Gap at charge neutrality of a Dirac cone in an oblique superlattice with plane group p1

In the infinite plane, H = σ·p + U + mσz with p = −i∇ and

U = 0.3 C₂ + 0.3 C₃
m = 0.2 − 0.4 C₁
C₁ = sin x
C₂ = cos y
C₃ = cos(x − y)

The coordinates are the phases of the reciprocal basis vectors b₁ and b₂, the second anticlockwise of the first, and energies are in units of ħ|b₁| times the cone's velocity. Reciprocal vectors G = (h, j) have integer entries, and |G|² = h² + 0.5hj + 2j². Number the bands in order as …, −1, 1, …, continuing from the bare cones. Bound Δ = min E₁(k) − max E₋₁(k). Γ is the point k = 0.

Bounds, including those on ‖W‖ and |k| below, are rounded outwards (lower ones down, upper ones up). Percentages and bounds on Δ come from the printed numbers.

Subdivision bounds the two entries of W = U + mσz: −0.67 ≤ 0.2 − 0.4 C₁ + 0.3 C₂ + 0.3 C₃ ≤ 1.07 and −1.07 ≤ −0.2 + 0.4 C₁ + 0.3 C₂ + 0.3 C₃ ≤ 0.67. So ‖W‖ ≤ 1.07.

H has no lowest level, so a truncated matrix A gives no bound by itself. In the window |E| < 0.8, and for |k| ≤ 0.804, an omitted wave keeps a margin d = |G| − 0.804 − 1.07 − 0.8. If every d is positive, the omitted block of H − E has an inverse between ±1/d, even while W is being switched on. So by the Schur complement, with N states kept, bands −1 and 1 lie between levels N/2 and N/2 + 1 of A − R and the same levels of A + R, where R = Σ W|p⟩⟨p|W/d over the omitted states. A bound counts only if it falls inside the window. Where a coarse search puts the edges:

states | least d | E₋₁ at (0, 0), in A | certified | E₁ at (0, 0), in A | certified
22 | (√5 − 0.804) − 1.87 ≈ −0.44 | −0.1585 | no bound | 0.1585 | no bound
46 | (√10 − 0.804) − 1.87 ≈ 0.49 | −0.1580 | [−0.1591, −0.1569] | 0.1580 | [0.1569, 0.1591]
86 | (√20 − 0.804) − 1.87 ≈ 1.80 | −0.15793 | [−0.15793, −0.15792] | 0.15793 | [0.15792, 0.15793]

In A, E₋₁ is too low with 22 or 46 states, and E₁ is too high with 22 or 46 states. The zone is a polygon with corners (19/31, −14/31), (12/31, 14/31), (12/31, −17/31), (−12/31, 17/31), (−12/31, −14/31) and (−19/31, 14/31).

k | bare cones | E₋₁ | E₁
(0, 0) | 0, 0 | [−0.158, −0.157] | [0.157, 0.158]
(1/2, 0) | −0.50, 0.50 | [−0.331, −0.330] | [0.330, 0.331]
(0, 1/2) | −0.71, 0.71 | [−0.671, −0.670] | [0.670, 0.671]
(1/2, −1/2) | −0.79, 0.79 | [−0.694, −0.692] | [0.692, 0.694]
(19/31, −14/31) | −0.80, 0.80 | [−0.671, −0.670] | [0.679, 0.680]
(12/31, 14/31) | −0.80, 0.80 | [−0.680, −0.679] | [0.670, 0.671]

A is affine in k. On a triangle, the top Ritz value of A + R in the centre's states up to band −1 is convex, and so greatest at a corner. Six triangles give E₋₁ ≤ 0.211:

corners | top Ritz value there
(0, 0), (−12/31, −14/31), (−19/31, 14/31) | −0.071, −0.314, −0.320
(0, 0), (−12/31, 17/31), (−19/31, 14/31) | −0.040, −0.661, −0.645
(19/31, −14/31), (−12/31, −14/31), (0, 0) | −0.533, −0.522, −0.055
(19/31, −14/31), (−12/31, 17/31), (0, 0) | −0.071, −0.228, −0.140
(19/31, −14/31), (12/31, −17/31), (−12/31, −14/31) | −0.590, −0.665, −0.498
(19/31, −14/31), (12/31, 14/31), (−12/31, 17/31) | 0.211, −0.613, −0.434

For E₁, add to A − R a large multiple of the projector on the centre's states up to band −1. By its rank, the least eigenvalue is still at most the level that bounds E₁. That is concave, and so least at a corner. Six triangles give E₁ ≥ −0.214:

corners | least eigenvalue there
(0, 0), (−12/31, −14/31), (−19/31, 14/31) | 0.070, 0.317, 0.312
(0, 0), (−12/31, 17/31), (−19/31, 14/31) | 0.040, 0.670, 0.634
(19/31, −14/31), (−12/31, −14/31), (0, 0) | 0.545, 0.549, 0.055
(19/31, −14/31), (−12/31, 17/31), (0, 0) | 0.067, 0.218, 0.140
(19/31, −14/31), (12/31, −17/31), (−12/31, −14/31) | 0.600, 0.655, 0.513
(19/31, −14/31), (12/31, 14/31), (−12/31, 17/31) | −0.214, 0.589, 0.421

Conversely, E₋₁ ≥ −0.1579290 at Γ and E₁ ≤ 0.1579290 there too, so Δ ≤ 0.3158580. The slack is the distance to that, as a share of its size. Now bisect the worst cell repeatedly, each half keeping its parent's bound if that is better.

triangles | max E₋₁ ≤ | min E₁ ≥ | Δ ≥ | slack | time
6 + 6 | 0.211 | −0.214 | −0.425 | 235% | 0.5 s
24 + 24 | −0.091 | 0.091 | 0.182 | 42% | 2.1 s
100 + 100 | −0.1572 | 0.1572 | 0.3144 | 0.46% | 9.3 s
400 + 400 | −0.1579271 | 0.1579271 | 0.3158542 | 0.0012% | 44 s

So 0.3158542 ≤ Δ ≤ 0.3158580. Discarding the cells whose bounds rule them out puts the maximum within 0.002 of Γ and the minimum within 0.0036 of Γ, up to symmetry.